The ground-state spin of Mn₇ as a polyhedron of 6 triangles and 2 quadrilaterals

All 7 sites are Mn³⁺ (s = 2). H = Σ J Sᵢ·Sⱼ over 13 bonds (model values, cm⁻¹):
J = 10 on 1–2, 1–6, 1–7, 2–3, 2–6, 3–4, 3–6, 3–7, 4–5, 4–6, 5–6, 5–7, 6–7
Without diagonalizing, which total spin from 0 to 14 has the least energy E(S)? M is the total Sᶻ.

Bounds are rounded outwards (lower ones down, upper ones up). Differences and the percentage come from the printed bounds.

Lieb–Mattis fails on the loop 1–2–6–1, with its 3 antiferromagnetic bonds. A best collinear state turns 2, 4, 7 down and frustrates 1–6, 3–6, 5–6, for an energy −520 + 2×120 = −280 and |M| = 2.

S(A) sums the spins on the sites A, and a ⊗ b → c gives the sizes of two spins and of their sum. In a coupled state Sᵢ acts as gᵢS(A) (projection theorem), with g = 1 at first. Joining A to B adds the energy K times the product S(A)·S(B), where K = Σ J gᵢgⱼ over the bonds between them:
  Align S(1,3,5) to 6: g = 1/3.
  Align S(2,4,7) to 6: g = 1/3.
  S(1,3,5) with S₆, 6 ⊗ 2 → 6: product (42 − 42 − 6)/2 = −3, K = 3×10×(1/3) = 10, energy −30; g scales by (42 − 3)/42 = 13/14 and 1/14.
  S(1,3,5,6) with S(2,4,7), 6 ⊗ 6 → 0: product (0 − 42 − 42)/2 = −42, K = 7×10×(13/42)×(1/3) + 3×10×(1/14)×(1/3) = 500/63, energy −1000/3.
So min E ≤ −30 − 1000/3 = −1090/3, with S = 0. A matrix-product state certifies E(0) ≤ −371. Any sector with a lower bound above that is out.

Split H − 40M into solvable pieces, whose minima add up to a lower bound. M′ is a piece's own M:
  4 S₃·S(2,4) − 12M′ is least at 2 ⊗ 4 → 2: 4×(−10) − 12×2 = −64; likewise S₇·S(1,5)
  3.5 S(1,2,6)² − 14M′ is least at spin 1: 3.5×2 − 14×1 = −7; likewise S(4,5,6)²
  1.5 S(1,6,7)² − 3M′ is least at spin 0: 1.5×0 − 3×0 = 0; likewise S(2,3,6)², S(3,4,6)² and S(5,6,7)²
  2 S(3,6,7)² is least at spin 0: 2×0 = 0
  3 S(1,3)·S(2,7) − 11M′ is least at 4 ⊗ 4 → 3: 3×(−14) − 11×3 = −75; likewise S(3,5)·S(4,7)
Bonds in several pieces get their full J: 7 + 3 = 10 on 1–2, 1–6; 4 + 2×3 = 10 on 1–7, 3–6, 3–7 (and bonds equivalent by symmetry). The pieces' fields total 14 + 12 + 11 + 3 = 40 on 1, 2, 4, 5; 12 + 2×11 + 2×3 = 40 on 3, 7; 2×14 + 4×3 = 40 on 6. Subtract the squares' s(s+1) terms, 270. The sum is −2×64 − 2×7 − 2×75 − 270 = −562, so at M = S, E(S) ≥ −562 + 40S. That reaches −371 at S ≈ 4.78, and excludes S ≥ 5.

A moment bound minimizes ⟨H⟩ requiring only ⟨O†O⟩ ≥ 0 for spin polynomials O of a given degree (at degree 3, scalars and vectors on connected sites), and that S² acts as S(S+1) in the moments used. Optimality adds two facts about a sector's lowest state: ⟨[H, Sᵢ·Sⱼ×Sₖ]⟩ = 0, and ⟨[O, [H, O]]⟩ ≥ 0 for O = Σ c Sᵢ·Sⱼ. Certified bounds on E(S) (costs are for S = 0), with a dash where one wasn't run:
S | multiplets | degree 1 (8 moments, <0.1 s) ≥ | degree 2 (79, <0.1 s) ≥ | + optimality (79, 0.1 s) ≥ | + degree 3 (446, 3 s) ≥ | trial ≤
0 | 260 | −458.53 | −371.93 | −371.71 | −371.01 | −371.00
1 | 735 | −461.02 | −370.16 | −369.83 | −368.82 | −368.78
2 | 1085 | −453.47 | −360.85 | – | – | –
3 | 1260 | −438.20 | −343.80 | – | – | –
4 | 1260 | −415.10 | −318.79 | – | – | –
The spins not listed are already excluded.

Degree 1 removes none; degree 2 removes S = 1 to 4. E(0) is enclosed to 0.01 cm⁻¹ (0.0027% of 371). So the ground state has S = 0, and not the collinear 2. The lowest level of another spin lies between −368.82 + 371 = 2.18 and −368.78 + 371.01 = 2.23 cm⁻¹ higher.

Uncertified, symmetrized ⟨Sᵢ·Sⱼ⟩ at S = 0 in the last relaxation (trial state in brackets), for one bond of each symmetry class: −4.48 (−4.48) on 1–2, −1.28 (−1.28) on 1–6, −4.43 (−4.43) on 1–7, −0.44 (−0.44) on 3–6, −4.43 (−4.43) on 3–7.